He₂³⁺ at a bond length of 2 in a spheroidal cavity: a moment bootstrap for the energy, and which identities to add

An electron moves around two fixed nuclei on the z axis: A, of charge 2, at z = −1, and B, of charge 2, at z = 1. Its distances are a from A and b from B. A hard wall confines it to a + b ≤ 8. E is the ground-state energy. In atomic units, without the constant Coulomb energy between A and B,
  H = −∇²/2 + V, with V = −2/a − 2/b.
A large variational calculation gives E ≈ −3.18422 (computed). The task is to prove a lower bound without a basis set.

The configurations are |a − b| ≤ 2 ≤ a + b ≤ 8. Let c = (a² + b² − 4)/(2ab), the cosine of the angle between the directions to A and B. The lowest state is unique and has no nodes, so it is a function of a and b that is symmetric in a and b. With Δ = ∇²,
  |∇a|² = 1, |∇b|² = 1, ∇a·∇b = c, Δa = 2/a, Δb = 2/b.

Let ψ be the lowest state, ⟨X⟩ the mean of X with weight |ψ|², and g = ∇ ln ψ. For any function f, ⟨f(H − E)⟩ = 0, which after integrating by parts reads
  ⟨f|g|²/2 + f(V − E) − Δf/4⟩ = 0.
For any vector field Y, integrating by parts gives
  ⟨Y·g + div Y/2⟩ = 0,
where div(h∇v) = ∇h·∇v + hΔv. Here Y and ∇f must stay bounded near the charges, have no jumps, and grow at most like a power, so that no boundary term is left. The bootstrap keeps a few of these identities, forgets that they come from a wave function, and allows any probability distribution of the configuration and of g that satisfies them. The bound is the lowest energy of any allowed distribution. An identity that this distribution already satisfies can't improve it alone. One that it violates may not either, if other distributions tie with it. To prove a bound, add the identities with multipliers, so that f and Y become sums. Completing the square in g gives
  ⟨f(V − E) − Δf/4 + div Y/2 − |Y|²/(2f)⟩ ≤ 0, provided that f ≥ 0.
So if the function in these brackets is nowhere negative with E₀ in place of E, then (E − E₀)⟨f⟩ ≥ 0, and E ≥ E₀. “Proved” means that this was verified rigorously for all configurations by Bernstein subdivision. Proved bounds are rounded down, and the gaps and their percentages come from the bounds and E as printed. Limits are for ε → 0⁺, and a vanishing probability can still add to a mean that is large there. The distributions are rounded, so they meet even the kept identities only to within about 3% of their terms.

Each round scans a list of 16 simple identities for single additions, taking each f with its matching Y. It also looks for groups, by adding all the identities up to some degree and, if they gain, dropping the least useful in turn. It sets aside additions that gain too little, are numerically doubtful, or would bring more than 6 new identities or 17 in all. Of the rest it keeps the one with the largest estimate of ln(old gap/new gap)/(n + 1), even if another has a better bound. Here n is the number of identities added, and the gap is to the computed E. Any other additions shown are picked afterwards, and only if their bounds are worse and don't nearly tie. The tests on the distributions also come afterwards, and play no part in the choice.

Start with (1) and (2):
  (1) f = 1: ⟨|g|²⟩/2 − 2⟨1/a⟩ − 2⟨1/b⟩ − E = 0.
  (2) Y = ∇a + ∇b: ⟨∇a·g⟩ + ⟨∇b·g⟩ + ⟨1/a⟩ + ⟨1/b⟩ = 0.
With f = 1 and Y = 2∇a + 2∇b, E ≥ −8 is proved, which leaves a gap of 4.8 to the computed E.
The allowed distribution with the lowest energy is about this one (computed), which no wave function has:
  probability 1 at a = 3, b = 1 (on the axis, on the side of B), with g = −2∇a − 2∇b
  probability 6.7ε at a = 2 + ε, b = ε (at B), with g = −2∇a − 2∇b

Round 1. Some of the candidate identities, tested on this distribution with E = −8:
  (3) Y = a∇b + b∇a: ⟨b∇a·g⟩ + ⟨a∇b·g⟩ + ⟨a/b⟩ + ⟨b/a⟩ + ⟨c⟩ = 0.
    Here the left side is −4.0 − 12.0 + 16.4 + 0.3 + 1.0 ≈ 1.7.
  (4) Y = a∇a + b∇b: ⟨a∇a·g⟩ + ⟨b∇b·g⟩ + 3 = 0.
    Here the left side is −12.0 − 4.0 + 3.0 ≈ −13.0.
  (5) Y = a²∇b + b²∇a: ⟨b²∇a·g⟩ + ⟨a²∇b·g⟩ + ⟨a²/b⟩ + ⟨b²/a⟩ + ⟨ac⟩ + ⟨bc⟩ = 0.
    Here the left side is −4.0 − 36.0 + 35.8 + 0.3 + 3.0 + 1.0 ≈ 0.1.
  (6) Y = ab∇a + ab∇b: ⟨ab∇a·g⟩ + ⟨ab∇b·g⟩ + ⟨a(3 + c)⟩/2 + ⟨b(3 + c)⟩/2 = 0.
    Here the left side is −12.0 − 12.0 + 6.0 + 2.0 ≈ −16.0.
Adding identities to those kept so far would give (computed):
  (3) and (4): E ≥ −3.4
  (3): no gain (meaning under about 1% of what is left to gain)
  (4): E ≥ −4.4
  (5): no gain
  (6): no gain
Keep (3) and (4). With f = 1 and Y = (1.13 − 0.47a + 0.5b)∇a + (1.13 + 0.5a − 0.47b)∇b, E ≥ −3.42 is proved, which leaves a gap of 0.24.
The allowed distribution with the lowest energy is about this one (computed), which no wave function has:
  probability 0.953 at a = 2.01, b = 0.42 (on the side of B), with g = −0.4∇a − 1.94∇b
  probability 0.047 at a = 5, b = 3 (at the wall, on the axis, on the side of B), with g = −0.28∇a − 2.22∇b

Round 2. Some of the candidate identities, tested on this distribution with E = −3.42:
  (7) f = a + b: ⟨(a + b)|g|²⟩/2 − ⟨1/a⟩/2 − ⟨1/b⟩/2 − 4 − 2⟨a/b⟩ − 2⟨b/a⟩ − E⟨a + b⟩ = 0.
    Here the left side is 5.95 − 0.24 − 1.14 − 4.00 − 9.28 − 0.45 + 9.21 ≈ 0.05.
  (8) f = a² + b²: ⟨(a² + b²)|g|²⟩/2 − 3 − 2⟨a²/b⟩ − 2⟨a⟩ − 2⟨b²/a⟩ − 2⟨b⟩ − E⟨a² + b²⟩ = 0.
    Here the left side is 13.3 − 3.0 − 19.1 − 4.3 − 0.3 − 1.1 + 19.2 ≈ 4.7.
  (9) Y = a²∇a + b²∇b: ⟨a²∇a·g⟩ + ⟨b²∇b·g⟩ + 2⟨a⟩ + 2⟨b⟩ = 0.
    Here the left side is −5.44 − 1.39 + 4.30 + 1.08 ≈ −1.45.
  (5) as above.
    Here the left side is −1.2 − 10.6 + 9.6 + 0.2 + 0.5 + 0.2 ≈ −1.3.
  (6) as above.
    Here the left side is −2.28 − 3.36 + 3.47 + 0.91 ≈ −1.26.
Adding identities to those kept so far would give (computed):
  (7): E ≥ −3.402
  (9): E ≥ −3.390
  (5), (8) and (9): E ≥ −3.284
  (6): E ≥ −3.389
Keep (5), (8) and (9). Leaving one of them out would give, for example (computed):
  (8) and (9) alone: E ≥ −3.358
With f = 1 + 0.43a² + 0.43b² and Y = (0.934 + 0.25a + 0.26b + 0.01a² + b²)∇a + (0.934 + 0.26a + 0.25b + a² + 0.01b²)∇b, E ≥ −3.287 is proved, which leaves a gap of 0.10.
The allowed distribution with the lowest energy is about this one (computed), which no wave function has:
  probability 0.64 at a = 1.81, b = 0.44 (on the side of B), with g = −0.693∇a − 1.92∇b
  probability 0.36 at a = 2.44, b = 0.77 (on the side of B), with g = −0.628∇a − 2.02∇b
  probability 0.3ε at a = 2 + ε, b = ε (at B), with g = −0.54∇a − 2.01∇b

Round 3. Some of the candidate identities, tested on this distribution with E = −3.287:
  (6) as above.
    Here the left side is −1.38 − 2.52 + 3.16 + 0.89 ≈ 0.15.
  (7) as above.
    Here the left side is 5.94 − 0.25 − 1.11 − 4.00 − 8.75 − 0.54 + 8.53 ≈ −0.18.
  (10) Y = a²b∇a + ab²∇b: ⟨a²b∇a·g⟩ + ⟨ab²∇b·g⟩ + 4⟨ab⟩ + ⟨a²c⟩/2 + ⟨b²c⟩/2 = 0.
    Here the left side is −3.35 − 1.65 + 4.74 + 0.38 + 0.05 ≈ 0.17.
  (11) f = ab: ⟨ab|g|²⟩/2 − ⟨a/b⟩/2 − ⟨b/a⟩/2 − 2⟨a⟩ − 2⟨b⟩ − ⟨c⟩/2 − E⟨ab⟩ = 0.
    Here the left side is 2.93 − 2.19 − 0.13 − 4.07 − 1.12 − 0.02 + 3.90 ≈ −0.70.
Adding identities to those kept so far would give (computed):
  (7): E ≥ −3.239
  (10): no gain
  (6) and (11): E ≥ −3.220
Keep (6) and (11). Leaving one of them out would give, for example (computed):
  (6) alone: E ≥ −3.276
  (11) alone: E ≥ −3.251
With f = 1 + 0.137a² − 0.25ab + 0.137b² and Y = (0.9678 − 0.382a + 0.541b + 0.12a² − 0.32ab + 0.2b²)∇a + (0.9678 + 0.541a − 0.382b + 0.2a² − 0.32ab + 0.12b²)∇b, E ≥ −3.222 is proved, which leaves a gap of 0.038.
One more round was tried, but did not end in a better proved bound.

With 9 identities, the gap is 0.78% of the first one.